Second-order perturbation theory made rigorous: a lower bound on the ⁴P energy of Br³²⁺

In Br³²⁺, N = 3 electrons move around a fixed nucleus of charge Z = 35. In atomic units their nonrelativistic Hamiltonian is H = Σ h_i + Σ 1/r_ij, with h = −½∇² − Z/r and the second sum over the 3 pairs. We bound E, the lowest energy with total spin S = 3/2, orbital angular momentum L = 1 and even parity, in the continuum and not just in a basis set. H conserves those and the z components of S and L, so we fix them all. States and levels of H always mean those of this sector. Working is shown rounded, but the final bounds have been verified in interval arithmetic from the exact integrals. Bounds on E are rounded outwards, and the windows between them come from the printed numbers. Some other working uses unrounded values, so its last digits may not match, and a number printed as zero may only be small.

Shells and pairs
The levels of h are −Z²/2n², which is −612.5 for the K shell (1s) and −153.125 for the L shell (2s and 2p). Call everything orthogonal to them external, or X. There h ≥ −Z²/18 = −68.06. All the spins are parallel, so the K shell holds at most one electron. The lowest occupation of the shells is KL², with a one-electron energy of −(3/4)Z² = −918.75. Its only ⁴P term comes from the configuration 1s 2p². Call it Φ. Here are the hydrogenic pair states ψ, with the mean number of pairs that Φ has in each. The last column is the squared norm of the part of ψ/r₁₂ in which both electrons are external.
pair | number | ⟨r₁₂⟩ | ⟨1/r₁₂⟩ | both external
1s2s ³S | 0 | 0.1789 | 6.578 | –
1s2p ³P° | 2 | 0.1538 | 7.900 | 5.37
2p² ³P | 1 | 0.2062 | 5.742 | 4.42

The upper bound
Summed over the pairs, the repulsion is 2·7.900 + 5.742 = 21.54, so the hydrogenic state has the energy −897.21. With Z − q in place of Z in its orbitals, it has −(3/4)(Z² − q²) + 0.6155(Z − q). That is least at q = 0.410, and gives E ≤ −897.33. Hydrogenic orbitals with the separate charges 34.9 for 1s and 33.9 for 2p give E ≤ −897.48.

Floors under the other states
Bazley's inequality says that 1/r₁₂ ≥ Π(Π r₁₂ Π)⁻¹Π for any projector Π on pair states. For each pair we may choose Π according to where the other electrons are, since that commutes with everything that acts on the pair. Take Π to project on the KL or LL pair states, whichever makes the number of K electrons 1, and Π = 0 if neither does. The resulting Hamiltonian conserves the occupation of the shells. With one K electron, each pair within the K and L shells keeps a repulsion of 1/⟨r₁₂⟩. All other pairs keep nothing.

Each other occupation that occurs in the sector has a floor under its energy.
occupation | one-electron energy ≥ | lowest term | repulsion kept | floor
KLX | −833.68 | 1s 2s ³S | 5.59 | −828.09
KX² | −748.61 | – | 0 | −748.61
L³ | −459.38 | – | 0 | −459.38
L²X | −374.31 | – | 0 | −374.31
LX² | −289.24 | – | 0 | −289.24
The only remaining occupation that symmetry doesn't rule out is X³, with a floor of −204.17.
Φ itself keeps a repulsion of 17.86, for an energy of −900.89. So far, then, E ≥ −900.90.

Treating Φ exactly
We needn't give up any repulsion in Φ. Let μ = ⟨Φ|H|Φ⟩ = −897.21, and let R = (H − μ)Φ be the residual. Divide the states orthogonal to Φ into parts, such that H is at least the operator that equals μ + g_c on part c, and let w_c be the squared norm of R in that part. For a state aΦ + Σ χ_c, completing the square in each χ_c gives
⟨H − μ + x⟩ ≥ x|a|² + Σ [2 Re(a⟨χ_c|R⟩) + (x + g_c)|χ_c|²] ≥ [x − Σ w_c/(x + g_c)]|a|².
So E ≥ μ − x whenever every x + g_c is positive and x ≥ Σ w_c/(x + g_c). This is the Feshbach–Schur, or Löwdin, bound. Each gap g_c is a floor less μ.

Since Φ is an eigenstate of Σ h_i, R is just the part of (Σ 1/r_ij)Φ that is orthogonal to Φ. Its weight in KLX can be estimated from the spherical mean Y(r) of the potential that an outer electron feels from the others. The external part of Y times its orbital has a squared norm of ⟨Y²⟩ less the part within K and L, which is 250.2 − 220.7 = 29.5 for 2p. That adds up to 59.0 over the outer electrons, and with exchange and the other moves it is 37.8. Its whole squared norm is the variance σ² = 59.2, and the lowest gap is g = 69.12. Temple's inequality would give x = σ²/g = 0.856. Our inequality with a single part needs x(x + 69.12) = 59.2, or x = 0.846. But not all of R lies at the lowest floor. With one part for each occupation, x = 0.60:
part | weight w | gap g | w/(x + g)
KLX | 37.8 | 69.12 | 0.54
KX² | 4.42 | 148.6 | 0.03
L³ | 2.26 | 437.8 | 0.01
L²X | 3.96 | 522.9 | 0.01
LX² | 10.7 | 608.0 | 0.02

Step 1
We can divide a part further by the hydrogenic shell n of its external electrons, counting the continuum as n = ∞. Beyond shell n, each has h ≥ −Z²/2(n + 1)². At each step we try separating the next shell wherever we can, as far as n = 4 for one external electron and n = 3 for two.

The Hamiltonian H′ behind the floors discards D = H − H′ ≥ 0, whose mean in Φ is Δ = 21.54 − 17.86 = 3.69. With P = |Φ⟩⟨Φ|, our bound amounts to dropping (1 − P)D(1 − P). If we drop (1 − τP)D(1 − τP) instead, R is multiplied by τ, and Φ loses (1 − τ)²Δ. Writing s = Σ w_c/(x + g_c), the condition becomes x ≥ (1 − τ)²Δ + τ²s, which at the best τ is x ≥ sΔ/(s + Δ).

try | x falls by
separate n = 3 in KLX | 0.10
separate n = 3 in KX² | 0.01
separate n = 3 in L²X | 0.00
separate n = 3 in LX² | 0.00
use the discarded repulsion | 0.08
So we separate n = 3 in KLX. Then x = 0.50, with:
part | weight w | gap g | w/(x + g)
KLX with n = 3 for X | 13.3 | 69.12 | 0.19
KLX with n ≥ 4 for X | 24.5 | 98.89 | 0.25

Step 2
The floors don't need any repulsion in Φ. So where Π would put a pair's electron back in the L shell to make KL², we can instead project on pairs with that electron in shell n = 3. The largest eigenvalue of r₁₂ is under 13.62/Z with a K partner and 16.81/Z with an L partner, so that shell's floor in KLX rises by 35(1/13.62 + 1/16.81) = 4.65. But Φ then keeps no repulsion, so Δ grows to 21.54.

Of the four divisions that we try, we list the best one.
try | x falls by
separate n = 4 in KLX | 0.03
let the n = 3 electron of KLX feel the repulsion | 0.01
use the discarded repulsion | 0.06
So we use the discarded repulsion. Then x = 0.44, with s = 0.50.

Step 3
try | x falls by
separate n = 4 in KLX | 0.02
separate n = 3 in KX² | 0.00
separate n = 3 in L²X | 0.00
separate n = 3 in LX² | 0.00
let the n = 3 electron of KLX feel the repulsion | −0.04
We keep a try only if it lowers x by at least 0.02, before rounding. Here none does, so we stop.

The proof
Take x = 0.44. The lowest gap of any state is 69.12, so every x + g_c is positive, and Σ w_c/(x + g_c) = 13.310/69.556 + 24.495/99.330 + 4.4189/149.04 + 2.2554/438.27 + 3.9619/523.34 + 10.736/608.41 = 0.498. With Δ = 3.687, that makes sΔ/(s + Δ) = 0.439 ≤ x. So E ≥ μ − 0.44, with μ ≥ −897.21.

Result
−897.65 ≤ E ≤ −897.48. The window of 0.17 is 0.79% of the hydrogenic state's repulsion, where Bazley's inequality alone left 3.42. For comparison, we try the hydrogenic states of two other terms, each at its best q. Only 1s 2s 2p ⁴P° comes out below our window. It has a repulsion of 0.5465Z, so with q = 0.364 its energy is at most −899.72. That proves that the lowest ⁴P state lies at least 2.07 above the lowest ⁴P° state.